Where Temple's bound loses for ¹Σ⁺, ³Σ⁺ and ³Π in CHeH⁷⁺ (line, R = 0.8 bohr)

Two electrons move in the continuum around fixed nuclei: C, H and He lie on a line in that order, with spacing R, where R = 0.8. In atomic units Ĥ = h₁ + h₂ + 1/r₁₂, with h = −∇²/2 − 6/r_C − 1/r_H − 2/r_He. Energies omit the nuclear repulsion, 2/0.8 + 6/0.8 + 12/1.6 = 17.5. The point group is C∞v, of whose rotations about the z axis only multiples of 45° are used to sort the states. In each of the sectors ¹Σ⁺ (totally symmetric), ³Σ⁺ and ³Π (transforming like x), the levels are E₀ ≤ E₁ ≤ …, with each multiplet counted once. How is a trial function's residual spread over kinetic energy, and what does weighting it gain?

Bounds are rounded outwards (lower ones and ρ down, upper ones up), and gaps and percentages come from the printed numbers. Gaps, w and w·m are rounded up, and shares of ‖r‖² down.

Certified lower bounds on the levels of h include −20.518 (1σ), −8.435 (2σ), −6.752 (1π), −6.228 (3σ), −5.985 (4σ), −4.272 (2π) and −3.391 (3π). Their sums bound the levels of Ĥ, as the repulsion is positive. Bazley's projection, 1/r₁₂ ≥ (Q r₁₂ Q)⁻¹ with Q spanned by the pairs of 37 orbitals, restores part of it:

sector | some low configurations without repulsion | Bazley's E₀ ≥ | Bazley's E₁ ≥
¹Σ⁺ | (1σ)² −41.036, 1σ 2σ −28.953, 1σ 3σ −26.746 | −37.802 | −27.759
³Σ⁺ | 1σ 2σ −28.953, 1σ 3σ −26.746, 1σ 4σ −26.503 | −27.855 | −25.631
³Π | 1σ 1π −27.270, 1σ 2π −24.790, 1σ 3π −23.909 | −25.969 | −24.029

For a normalized ψ of K symmetrized correlated Gaussians, λ = ⟨Ĥ⟩ is an upper bound and r = (Ĥ − λ)ψ is the residual. If λ < ρ ≤ E₁, then (Ĥ − E₀)(Ĥ − ρ) ≥ 0, which gives Temple's E₀ ≥ λ − ‖r‖²/(ρ − λ). Even with half its kinetic energy, h is certified to stay above −42. So with T the electrons' kinetic energy and any s > 0, Ĥ + c ≥ (T + s)/2 for c = 84 + s/2. Dividing the product by Ĥ + c discounts the residual's short wavelengths, and gives the weighted bound E₀ ≥ λ − μ(ρ + c)/(ρ − λ) for a certified μ ≥ 2⟨r|(T + s)⁻¹|r⟩. Both norms are rounded up far enough to cover the rounding of λ.

Both norms come from m(t) = ⟨r|exp(−tT)|r⟩, in which kinetic energies above about 1/t are damped: ‖r‖² = m(0), and μ must be at least 2∫exp(−st)m(t)dt over t > 0. That integrand is convex, so trapezoids overestimate it, and any μ ≥ Σ w·m will do. The weight w is exp(−st) times the lengths of the intervals beside t, with 2/s for the unbounded one. Each sector's first table has m for several bases, and that sum for the largest, all rounded up. Its second compares some smaller bases' gaps with their error, estimated by the height δ of their λ above the best one.

¹Σ⁺ has ρ = −27.759, s = 20 and c = 94:

t | m, K = 8 | m, K = 32 | m, K = 128 | w | w·m
0 | 147 | 26.1 | 6.65 | 5.00×10⁻⁸ | 3.33×10⁻⁷
5×10⁻⁸ | not computed | not computed | 1.15 | 2.00×10⁻⁷ | 2.30×10⁻⁷
2×10⁻⁷ | not computed | not computed | 0.235 | 9.50×10⁻⁷ | 2.24×10⁻⁷
1×10⁻⁶ | not computed | 4.74 | 0.0388 | 4.80×10⁻⁶ | 1.87×10⁻⁷
5×10⁻⁶ | not computed | 1.72 | 0.00954 | 1.90×10⁻⁵ | 1.82×10⁻⁷
2×10⁻⁵ | 37.5 | 0.634 | 0.00307 | 9.50×10⁻⁵ | 2.92×10⁻⁷
0.0001 | 12.4 | 0.163 | 0.000827 | 0.000480 | 3.97×10⁻⁷
0.0005 | 4.41 | 0.0428 | 0.000190 | 0.00189 | 3.60×10⁻⁷
0.002 | 1.54 | 0.0130 | 4.70×10⁻⁵ | 0.00913 | 4.30×10⁻⁷
0.01 | 0.277 | 0.00256 | 6.58×10⁻⁶ | 0.0393 | 2.59×10⁻⁷
0.05 | 0.0360 | 0.000324 | 4.90×10⁻⁷ | 0.0516 | 2.53×10⁻⁸

The sum is at most 2.92×10⁻⁶. With μ = 2.92×10⁻⁶ and λ = −37.4334603 the gap is 2.92×10⁻⁶·66.241/9.6744603 ≤ 0.0000200, against Temple's 6.65/9.6744603 ≤ 0.688. So E₀ ∈ [−37.4334803, −37.4334603].

K | λ | δ | ‖r‖² | μ | Temple gap/δ | weighted gap/δ
2 | −36.669 | 0.764 | 631 | 1.64 | 93 | 16
4 | −37.242 | 0.191 | 433 | 0.436 | 239 | 16
8 | −37.412 | 0.0215 | 147 | 0.0477 | 708 | 15
16 | −37.4306 | 0.00286 | 90.2 | 0.00644 | 3261 | 15
32 | −37.43324 | 0.000220 | 26.1 | 0.000538 | 12263 | 17

³Σ⁺ has ρ = −25.631, s = 20 and c = 94:

t | m, K = 16 | m, K = 64 | m, K = 256 | w | w·m
0 | 130 | 20.8 | 4.92 | 2.00×10⁻⁷ | 9.84×10⁻⁷
2×10⁻⁷ | not computed | not computed | 0.372 | 1.00×10⁻⁶ | 3.72×10⁻⁷
1×10⁻⁶ | not computed | not computed | 0.0771 | 4.80×10⁻⁶ | 3.71×10⁻⁷
5×10⁻⁶ | not computed | 2.37 | 0.0223 | 1.90×10⁻⁵ | 4.24×10⁻⁷
2×10⁻⁵ | 54.6 | 1.13 | 0.00845 | 9.50×10⁻⁵ | 8.03×10⁻⁷
0.0001 | 18.4 | 0.323 | 0.00295 | 0.000480 | 1.42×10⁻⁶
0.0005 | 5.17 | 0.0826 | 0.000972 | 0.00189 | 1.84×10⁻⁶
0.002 | 1.92 | 0.0248 | 0.000321 | 0.00913 | 2.94×10⁻⁶
0.01 | 0.396 | 0.00441 | 6.25×10⁻⁵ | 0.0393 | 2.46×10⁻⁶
0.05 | 0.0542 | 0.000519 | 7.02×10⁻⁶ | 0.0516 | 3.63×10⁻⁷

The sum is at most 1.20×10⁻⁵. With μ = 1.20×10⁻⁵ and λ = −27.834845 the gap is 1.20×10⁻⁵·68.369/2.203845 ≤ 0.000373, against Temple's 4.92/2.203845 ≤ 2.24. So E₀ ∈ [−27.835218, −27.834845].

K | λ | δ | ‖r‖² | μ | Temple gap/δ | weighted gap/δ
2 | −26.986 | 0.849 | 386 | 1.32 | 336 | 78
4 | −27.475 | 0.360 | 271 | 0.421 | 408 | 43
8 | −27.697 | 0.138 | 182 | 0.208 | 638 | 50
16 | −27.803 | 0.0318 | 130 | 0.0624 | 1882 | 62

³Π has ρ = −24.029, s = 20 and c = 94 (its Gaussians also reach ³Φ, which Bazley's bound puts above −22.508):

t | m, K = 16 | m, K = 64 | m, K = 256 | w | w·m
0 | 65.9 | 11.4 | 5.94 | 2.00×10⁻⁷ | 1.19×10⁻⁶
2×10⁻⁷ | not computed | not computed | 0.830 | 1.00×10⁻⁶ | 8.30×10⁻⁷
1×10⁻⁶ | not computed | 1.44 | 0.119 | 4.80×10⁻⁶ | 5.72×10⁻⁷
5×10⁻⁶ | not computed | 0.509 | 0.0292 | 1.90×10⁻⁵ | 5.55×10⁻⁷
2×10⁻⁵ | 11.6 | 0.201 | 0.0125 | 9.50×10⁻⁵ | 1.19×10⁻⁶
0.0001 | 3.23 | 0.0718 | 0.00468 | 0.000480 | 2.25×10⁻⁶
0.0005 | 1.03 | 0.0265 | 0.00174 | 0.00189 | 3.29×10⁻⁶
0.002 | 0.361 | 0.00958 | 0.000669 | 0.00913 | 6.11×10⁻⁶
0.01 | 0.0918 | 0.00211 | 0.000155 | 0.0393 | 6.10×10⁻⁶
0.05 | 0.0164 | 0.000299 | 1.94×10⁻⁵ | 0.0516 | 1.01×10⁻⁶

The sum is at most 2.31×10⁻⁵. With μ = 2.31×10⁻⁵ and λ = −25.932928 the gap is 2.31×10⁻⁵·69.971/1.903928 ≤ 0.000849, against Temple's 5.94/1.903928 ≤ 3.12. So E₀ ∈ [−25.933777, −25.932928].

K | λ | δ | ‖r‖² | μ | Temple gap/δ | weighted gap/δ
2 | −25.162 | 0.771 | 364 | 1.25 | 417 | 100
4 | −25.727 | 0.206 | 264 | 0.353 | 755 | 71
8 | −25.889 | 0.0439 | 143 | 0.0618 | 1751 | 53

At most 2.72 m(t) of ‖r‖² can lie at kinetic energies T < 1/t, so the rest lies higher. That share is shown for the largest basis, using a lower bound on its ‖r‖². The table also gives the factors by which the error and the two norms fall as K grows, and the enclosure's width relative to the ionization energy (the ion's ground energy, from a separate trial function, less this level's upper bound: −20.511 + 37.433 = 16.922 for ¹Σ⁺, −20.511 + 27.834 = 7.323 for ³Σ⁺, −20.511 + 25.932 = 5.421 for ³Π).

sector | share of ‖r‖² | K | δ falls by | μ by | ‖r‖² by | width | seconds for the largest basis
¹Σ⁺ | 1 − 2.72·0.235/6.63 ≥ 90% at T > 5000000 | 8 → 32 | 98 | 89 | 5.6 | 0.00012% | 14
³Σ⁺ | 1 − 2.72·0.372/4.91 ≥ 79% at T > 5000000 | 4 → 16 | 11 | 6.7 | 2.1 | 0.0051% | 40
³Π | 1 − 2.72·0.119/5.91 ≥ 94% at T > 1000000 | 2 → 8 | 18 | 20 | 2.5 | 0.016% | 66